An exciton in a spherical nanocrystal with an ionized acceptor

An electron (1) and a hole (2) have the mass ratio m₂/m₁ = 9. In excitonic units, without image forces, H = −0.45∇₁² − 0.05∇₂² + 1/r₁ − 1/r₂ − 1/r₁₂, in the continuum ball r < 0.25, with ψ = 0 at its wall. Enclose E, the lowest L = 0 level.

Bounds are rounded outwards (lower ones, floors and orbital energies down, and upper ones and Ritz values up). Gaps and differences come from the printed numbers.

With T₁ and T₂ the kinetic terms, 0.1T₁ + 0.005T₂ − 1/r₁₂ is hydrogen-like with 1/μ = 0.0905, so it's at least −μ/2 ≥ −5.6. The rest, with 0.9T₁ and 0.995T₂, has independent particles. Their orbitals, bounded by local energies and named as in hydrogen, put floors under the first levels. The last column is an estimate from above, from the largest basis below.
level | orbitals | their energies | floor | Ritz value
1 | 1s 1s | 73.5, −3.4 | 64.5 | 69.5
2 | 1s 2s | 73.5, 18.4 | 86.3 | 92.4
3 | 1s 3s | 73.5, 56.3 | 124.2 | 130.4
4 | 2p 2p | 138.2, 8.4 | 141.0 | 153.6
5 | 2p 3p | 138.2, 37.9 | 170.5 | 183.3
Given a floor ρ under level 2, Temple's inequality is E ≥ ⟨H⟩ − variance/(ρ − ⟨H⟩) for ⟨H⟩ < ρ. Lehmann's method optimizes it, and can use any later floor that exceeds the previous level's Ritz value, as at levels 2, 3, 4 and 5.

Let x₁, x₂ and x₁₂ be the distances in units of the radius. Trial functions are (1 − x₁)(1 − x₂) times a polynomial Q in them.
Q = 1 has, in the unit ball, ⟨−½∇₁²⟩ = 5, ⟨−½∇₂²⟩ = 5, ⟨1/x₁⟩ = 5/2, ⟨1/x₂⟩ = 5/2 and ⟨1/x₁₂⟩ = 25/14. In H these count 14.4, 1.6, 4, −4 and −4 times. So ⟨H⟩ ≈ 72.00 + 8.00 + 10.00 − 10.00 − 7.14, and E ≤ 72.9. With variance 1454, Temple subtracts 1454/13.44: E ≥ −36, which is weaker than level 1's floor.
Q = 4 + x₁ − 3x₂ − x₁₂ has ⟨−½∇₁²⟩ = 81147/16102, ⟨−½∇₂²⟩ = 101871/16102, ⟨1/x₁⟩ = 19508/8051, ⟨1/x₂⟩ = 26348/8051 and ⟨1/x₁₂⟩ = 16816/8051. So ⟨H⟩ ≈ 72.57 + 10.12 + 9.69 − 13.09 − 8.35, and E ≤ 71.0. With variance 994.9, Temple subtracts 994.9/15.36: E ≥ 6.1, which is weaker than level 1's floor.
Q = −19 − 14x₁ + 28x₂ + 4x₁₂ + 9x₁² + 3x₁x₂ − 12x₂² + 2x₁x₁₂ − 4x₂x₁₂ − x₁₂² has ⟨−½∇₁²⟩ ≈ 4.95084, ⟨−½∇₂²⟩ ≈ 6.42907, ⟨1/x₁⟩ ≈ 2.39845, ⟨1/x₂⟩ ≈ 3.39606 and ⟨1/x₁₂⟩ ≈ 2.01372. So ⟨H⟩ ≈ 71.29 + 10.29 + 9.59 − 13.58 − 8.05, and E ≤ 69.6. With variance 78.10, Temple subtracts 78.10/16.76: E ≥ 64.8.

All Q up to a given degree, with gaps relative to ⟨1/r₁₂⟩ ≈ 8.11:
degree | functions | level whose floor is used | Lehmann lower | Ritz upper | relative gap | seconds, given the integrals
0 | 1 | 2 | −35 | 72.9 | 13 | 0.006
1 | 4 | 3 | 36 | 70.7 | 4.3 | 0.01
2 | 10 | 2 | 67.9 | 69.520 | 0.20 | 0.02
3 | 20 | 3 | 69.347 | 69.4395 | 0.011 | 0.02
4 | 35 | 5 | 69.4331 | 69.43526 | 2.7e-4 | 0.02
5 | 56 | 5 | 69.43502 | 69.4351363 | 1.4e-5 | 0.03
7 | 120 | 5 | 69.4351275 | 69.43513074 | 4.0e-7 | 0.04
9 | 220 | 5 | 69.43513016 | 69.43513064 | 5.9e-8 | 0.09
The first of these printed bounds to beat the floor 64.5 is at degree 2.

At degree 5, keeping only some powers of x₁₂, with the best Ritz value standing for E:
powers | functions | Lehmann | Ritz | E − Lehmann | Ritz − E
0 only | 21 | 69.18 | 69.54 | 0.26 | 0.10
0, 2, 4 | 34 | 69.28 | 69.449 | 0.16 | 0.014
0, 1 | 36 | 69.4277 | 69.4377 | 0.0074 | 0.0026

The best function's kinetic energies are 71.20 and 10.70, and the central charge contributes 9.608 and −13.97 (uncertified). As the radius varies:
radius | lower | upper
0.15 | 205.261 | 205.262
0.2 | 112.174 | 112.175
0.25 | 69.435 | 69.436
0.3 | 46.385 | 46.386